Hydrogen in a spherical cavity with a screening cloud and a Robin wall: Temple and Lehmann bounds

In atomic units, H = −½∇² − 1/r + 0.25 − (1/432)r² acts in the 3D continuum region r < 6, with ∂ψ/∂r = −½ψ at r = 6. The terms after the first two are the potential of a uniform cloud of charge −1 that fills the ball. Enclose E, the second level with ℓ = 2. Levels are counted within that sector.

Bounds, including intermediate ones, are rounded outwards (lower ones down, upper ones up). Gaps and percentages come from the printed numbers.

If E < ρ ≤ E₃, the third level, then (H − E)(H − ρ) ≥ 0. That gives Temple's E ≥ ⟨H⟩ − variance/(ρ − ⟨H⟩) whenever ⟨H⟩ < ρ. A polynomial with two nodes whose local energy Hψ/ψ is proved to exceed 1.5 shows that E₃ does too. Take ρ = 1.5.

Put r = 6x and write the radial function as r² f(x). On 0 < x < 1,
  Hf = [−x f″ − 6f′ − (12 − 18x + 6x³)f]/(72x).
The measure is x⁶ dx, and f needs f′(1) = −5f(1). The first three basis functions are
  f₁ = 6 − 5x,  Hf₁ = −(7/12)/x + 7/3 − (5/4)x − ½x² + (5/12)x³
  f₂ = 7x − 6x²,  Hf₂ = −(7/12)/x + (11/4)x − (3/2)x² − (7/12)x³ + ½x⁴
  f₃ = 8x² − 7x³,  Hf₃ = −14/9 + x + (19/6)x² − (7/4)x³ − (2/3)x⁴ + (7/12)x⁵
i, j | ⟨fᵢ, fⱼ⟩ | ⟨fᵢ, Hfⱼ⟩ | ⟨Hfᵢ, Hfⱼ⟩
1, 1 | 53/126 | 173/1584 | 56821/1853280
1, 2 | 13/36 | 773/7920 | 99247/3243240
2, 2 | 157/495 | 9533/102960 | 12863/370656
1, 3 | 52/165 | 4531/51480 | 784603/25945920
2, 3 | 31/110 | 13493/154440 | 55501/1482624
3, 3 | 109/429 | 3599/42120 | 1017763/23629320

The 2×2 secular equation 2149290ε² − 2209960ε + 418397 = 0 has roots 0.25021 and 0.77802 (rounded up), so E ≤ 0.77802. Lehmann's vector, which maximizes the Temple bound, is near
  f = 16f₁ − 19f₂ = 96 − 213x + 114x²,
  Hf = (7/4)/x + 112/3 − (289/4)x + (41/2)x² + (71/4)x³ − (19/2)x⁴,
with ⟨H⟩ ≈ 0.77797 and variance 0.06927. Subtracting 0.06927/0.7220 ≈ 0.09594 gives E ≥ 0.6820.
The 3×3 secular equation ε³ − 2.633667ε² + 1.802019ε − 0.3015731 ≈ 0 has roots 0.25008, 0.72874 and 1.6549 (rounded up), so E ≤ 0.72874. Lehmann's vector is near
  f = 27f₁ − 51f₂ + 22f₃ = 162 − 492x + 482x² − 154x³,
  Hf = 14/x + 259/9 − 152x + (398/3)x² + (5/2)x³ − (241/6)x⁴ + (77/6)x⁵,
with ⟨H⟩ = 614789/843588 ≈ 0.72878 and variance 0.001333. Subtracting 0.001333/0.7712 ≈ 0.00173 gives E ≥ 0.72705.

More polynomials close the gap, which is given relative to Δ = E₃ − E ≈ 0.772:
functions | Ritz upper | Temple with Ritz's vector | Lehmann lower | gap/Δ | seconds
2 | 0.779 | 0.682 | 0.682 | 0.13 | 0.002
3 | 0.7288 | 0.7270 | 0.7270 | 0.0023 | 0.004
4 | 0.72829 | 0.72699 | 0.72774 | 7.1e-4 | 0.005
5 | 0.7280664 | 0.7280640 | 0.7280644 | 2.6e-6 | 0.007
7 | 0.72806606250 | 0.72806606140 | 0.72806606192 | 7.5e-10 | 0.01

At ρ = 1.5, raising the lower bound from 0.7270 to 0.72806606192 closes 59% of the 3-function gap.

Local-energy bounds on the lowest level at four values of ℓ:
ℓ | lower | upper
0 | −0.25752 | −0.25751
1 | 0.10120 | 0.10121
2 | 0.25006 | 0.25007
3 | 0.41047 | 0.41048
So E lies above the lowest levels of ℓ = 0, 1, 2 and 3.